A nuclear rotor with a frozen quasiparticle at spin 41/2: bounds from sums of squares

A rigid core with rotational constants a_k = 4, 1, 4 carries a fixed angular momentum j = (0, 0, 13/2). Its energy is Σ a_k (S_k − j_k)², less the constant 169. On the 42 states of S = 41/2, with [S_x, S_y] = iS_z,
H = 4 S_x² + S_y² + 4 S_z² − 52 S_z.
Bound the lowest eigenvalue E.

Bounds are rounded outwards (lower ones down, upper ones up). Gaps and percentages come from the printed numbers, unless stated otherwise.

A coherent state along the unit vector n has ⟨S_x²⟩ = 410 n_x² + 10.25, so ⟨H⟩ = 1640 n_x² + 410 n_y² + 1640 n_z² − 1066 n_z + 92.25. At n = (0, √0.812511, 0.433), E ≤ 271.284. At the unrounded minimum the curvatures of ⟨H⟩/S are 97.47 and 120.0, so harmonic fluctuations would lower its 271.2833 by (√120.0 − √97.47)²/4, to 270.9907 (uncertified). With m the projection on the unrounded best n, the states m = 39/2 and 37/2 lie 109 and 213 above m = 41/2, and |⟨41/2|H|37/2⟩| ≈ 8.07. Mixing m ≥ 37/2 gives E ≤ 270.9772, m ≥ 33/2 gives E ≤ 270.9720 and m ≥ 25/2 gives E ≤ 270.9719.

Berezin–Lieb. H is an integral over coherent-state projectors, which resolve the identity, of a function found by S_x → 21.5 n_x and S_x² → 21.5·22 n_x² − 10.75. So E is at least that function's minimum on the sphere. The function is 1892 n_x² + 473 n_y² + 1892 n_z² − 1118 n_z − 96.75. Adding −473 (n² − 1) and completing squares, E ≥ −96.75 + 473 − 559²/1419 ≥ 156.037.

Real squares. Adding −1 times the Casimir S_x² + S_y² + S_z² = 440.75 gives H − 440.75 = 3 S_x² + 3 S_z² − 52 S_z. Completing each square, E ≥ 440.75 − 26²/3 ≥ 215.416. Equality would need the sharp values S_x = 0 and S_z ≈ 8.67, against ΔS_x ΔS_y ≥ |⟨S_z⟩|/2 ≈ 4.335.

Complex squares are positive too, and bring in the commutators:
A = 3.0003 S_x + 0.03 iS_y, A†A = 9.00180009 S_x² + 0.0009 S_y² − 0.090009 S_z,
B = 3.0003 S_z − 25.985, B†B = 9.00180009 S_z² − 155.925591 S_z + 675.220225.
With −0.9997 times the Casimir,
H − 440.617775 = 3.0003 S_x² + 0.0003 S_y² + 3.0003 S_z² − 52 S_z = A†A/3.0003 + B†B/3.0003 + r S_y² − 25.985²/3.0003,
where r = 0.0003 − 0.03²/3.0003 ≈ 3.0×10⁻⁸ > 0. So E ≥ 440.617775 − 25.985²/3.0003 ≥ 215.566.

Diagonalization gives E ≤ 270.971836, which is about 0.311 below the best coherent state's 271.2833. Gaps are shares of that 0.311. The ground state's unrounded moments give ⟨A†A/3.0003⟩ ≈ 27, ⟨B†B/3.0003⟩ ≈ 28 and ⟨r S_y²⟩ ≈ 1.0×10⁻⁵. The harmonic estimate is too high by 6.1%. The best sums of squares of polynomials of degree d in the spin give these bounds, beside the (uncertified) moments of their dual solutions. Each row has its own certificate, which isn't printed, so d = 1 can beat the rounded squares above.
d | operators | E ≥ | gap | ⟨S_x²⟩ | ⟨S_y²⟩ | ⟨S_z²⟩ | ⟨S_z⟩ | time
1 | 4 | 215.570603 | 17814% | 0.05 | 365.71 | 74.99 | 8.66 | 20 ms
2 | 9 | 270.875907 | 31% | 8.99 | 342.81 | 88.95 | 8.92 | 50 ms
3 | 16 | 270.971446 | 0.13% | 9.20 | 342.92 | 88.63 | 8.91 | 0.1 s
4 | 25 | 270.971829 | 0.0023% | 9.20 | 342.92 | 88.63 | 8.91 | 0.4 s
exact | – | 270.971835 | – | 9.20 | 342.92 | 88.63 | 8.91 | –

For other spins, with the linear terms multiplied by S/20.5, the energy, that scale and each method's gap are below. The row S = 41/2 uses the figures above, and the others unrounded ones.
S | E ≤ | scale | Berezin–Lieb | real squares | d = 1 | d = 2
5 | 29.907 | 0.199 | 15195% | 6680% | 6615% | 62%
10 | 83.381 | 0.179 | 32263% | 15105% | 15024% | 68%
41/2 | 270.972 | 0.311 | 36957% | 17864% | 17814% | 31%
41 | 931.960 | 0.580 | 39102% | 19197% | 19170% | 15%
82 | 3423.429 | 1.12 | 40215% | 19900% | 19885% | 7.3%